The critical coupling of a finite-range well in four dimensions

(a) A particle in four dimensions has H = p² − λv, with ħ = 1, v = 1 for r < 1 and v = 0 beyond. Enclose the coupling λ₁ above which it has a negative level with angular momentum ℓ = 1.
(b) As in (a), with ℓ = 3.

Bounds are rounded outwards (lower ones down, upper ones up), and β is rounded up. Gaps and percentages come from the rounded numbers as printed.

(a) Writing ψ = rYf(r), with Y a spherical harmonic, makes f a radial function in 6 dimensions, with ∇²f = f″ + 5f′/r and weight r⁵. At zero energy f ∝ 1/r⁴ outside, so f′(1) = −4f(1). Let G invert f ↦ −∇²f; here Grⁿ = ((n + 6)/4 − rⁿ⁺²)/((n + 2)(n + 6)). Then 1/λ₁ is the top eigenvalue of the positive Birman–Schwinger operator K = Gv. The trace of K is (Gv)(0) = 1/8, so λ₁ ≥ 8.

For f > 0 and g = Kf, −∇²g = vf, so Barta's inequality and the Rayleigh quotient of g give inf f/g ≤ λ₁ ≤ ∫vfg/∫vg². Integrals use ∫rⁿ = 1/(n + 6) with the weight.

With f = 1, vf = 1 and g = (1/24)h, where h = 3 − 2r².
  (3 − 2r²)(f/g − 8) = 16r² ≥ 0
  ∫vfh = 1/2 − 1/4 = 1/4
  ∫vh² = 3/2 − 3/2 + 2/5 = 2/5
So λ₁ ≥ 8 and λ₁ ≤ 24·(1/4)/(2/5) = 15.

With f = 3 − 2r², vf = 3 − 2r² and g = (1/16)h, where h = 4 − 4r² + r⁴.
  (2 − r²)²(f/g − 12) = 16r² − 12r⁴ = r²(16 − 12r²) ≥ 0
  ∫vfh = 2 − 5/2 + 11/10 − 1/6 = 13/30
  ∫vh² = 8/3 − 4 + 12/5 − 2/3 + 1/14 = 33/70
So λ₁ ≥ 12 and λ₁ ≤ 16·(13/30)/(33/70) = 1456/99 < 14.7071.

With f = 4 − 4r² + r⁴, vf = 4 − 4r² + r⁴ and g = (1/120)h, where h = 35 − 40r² + 15r⁴ − 2r⁶.
  (35 − 40r² + 15r⁴ − 2r⁶)(f/g − 96/7) = 480r²/7 − 600r⁴/7 + 192r⁶/7 = (192/7)r²(r² − 25/16)² + 45r²/28 ≥ 0
  ∫vfh = 70/3 − 75/2 + 51/2 − 9 + 23/14 − 1/8 = 647/168
  ∫vh² = 1225/6 − 350 + 265 − 335/3 + 55/2 − 15/4 + 2/9 = 1133/36
So λ₁ ≥ 96/7 > 13.7142 and λ₁ ≤ 120·(647/168)/(1133/36) = 116460/7931 < 14.6842.

By the trace, K's other eigenvalues are at most 1/8 − 7931/116460 ≤ 0.057 = β. This f has ∫vf² = 8/3 − 4 + 12/5 − 2/3 + 1/14 = 33/70, and Temple's inequality for K gives λ₁ ≥ (∫vfg − β∫vf²)/(∫vg² − β∫vfg) = (647/20160 − 0.057·(33/70))/(1133/518400 − 0.057·(647/20160)) > 14.6575.

So 14.6575 ≤ λ₁ ≤ 14.6842, a gap of 0.18% of λ₁ itself. Numerically (uncertified) λ₁ ≈ 14.68197. On the same scale the lower bounds 8.0000, 8.0000, 12.0000, 13.7142 and 14.6575 miss it by 46%, 46%, 18%, 6.6% and 0.17%, and the upper bounds 15.0000, 14.7071 and 14.6842 by 2.2%, 0.17% and 0.015%.

(b) Writing ψ = r³Yf(r), with Y a spherical harmonic, makes f a radial function in 10 dimensions, with ∇²f = f″ + 9f′/r and weight r⁹. At zero energy f ∝ 1/r⁸ outside, so f′(1) = −8f(1). Let G invert f ↦ −∇²f; here Grⁿ = ((n + 10)/8 − rⁿ⁺²)/((n + 2)(n + 10)). The trace of K is (Gv)(0) = 1/16, so λ₁ ≥ 16.

Integrals use ∫rⁿ = 1/(n + 10) with the weight.

With f = 1, vf = 1 and g = (1/80)h, where h = 5 − 4r².
  (5 − 4r²)(f/g − 16) = 64r² ≥ 0
  ∫vfh = 1/2 − 1/3 = 1/6
  ∫vh² = 5/2 − 10/3 + 8/7 = 13/42
So λ₁ ≥ 16 and λ₁ ≤ 80·(1/6)/(13/42) = 560/13 < 43.08.

With f = 5 − 4r², vf = 5 − 4r² and g = (1/48)h, where h = 9 − 12r² + 4r⁴.
  (3 − 2r²)²(f/g − 80/3) = 128r² − 320r⁴/3 = r²(128 − 320r²/3) ≥ 0
  ∫vfh = 9/2 − 8 + 34/7 − 1 = 5/14
  ∫vh² = 81/10 − 18 + 108/7 − 6 + 8/9 = 263/630
So λ₁ ≥ 80/3 > 26.66 and λ₁ ≤ 48·(5/14)/(263/630) = 10800/263 < 41.07.

With f = 9 − 12r² + 4r⁴, vf = 9 − 12r² + 4r⁴ and g = (1/1680)h, where h = 455 − 756r² + 420r⁴ − 80r⁶.
  (455 − 756r² + 420r⁴ − 80r⁶)(f/g − 265/8) = 385/8 + 9765r²/2 − 14385r⁴/2 + 2650r⁶ = r²(1 − r²)(9085/2 − 2650r²) + 340r² + 385/8 ≥ 0
  ∫vfh = 819/2 − 1022 + 1048 − 549 + 440/3 − 16 = 103/6
  ∫vh² = 41405/2 − 57330 + 68124 − 44240 + 16520 − 3360 + 3200/11 = 15563/22
So λ₁ ≥ 265/8 > 33.12 and λ₁ ≤ 1680·(103/6)/(15563/22) < 40.77.

So 33.12 ≤ λ₁ ≤ 40.77, a gap of 19% of λ₁ itself. Numerically (uncertified) λ₁ ≈ 40.706. On the same scale the lower bounds 16.00, 16.00, 26.66 and 33.12 miss it by 61%, 61%, 35% and 19%, and the upper bounds 43.08, 41.07 and 40.77 by 5.8%, 0.89% and 0.16%.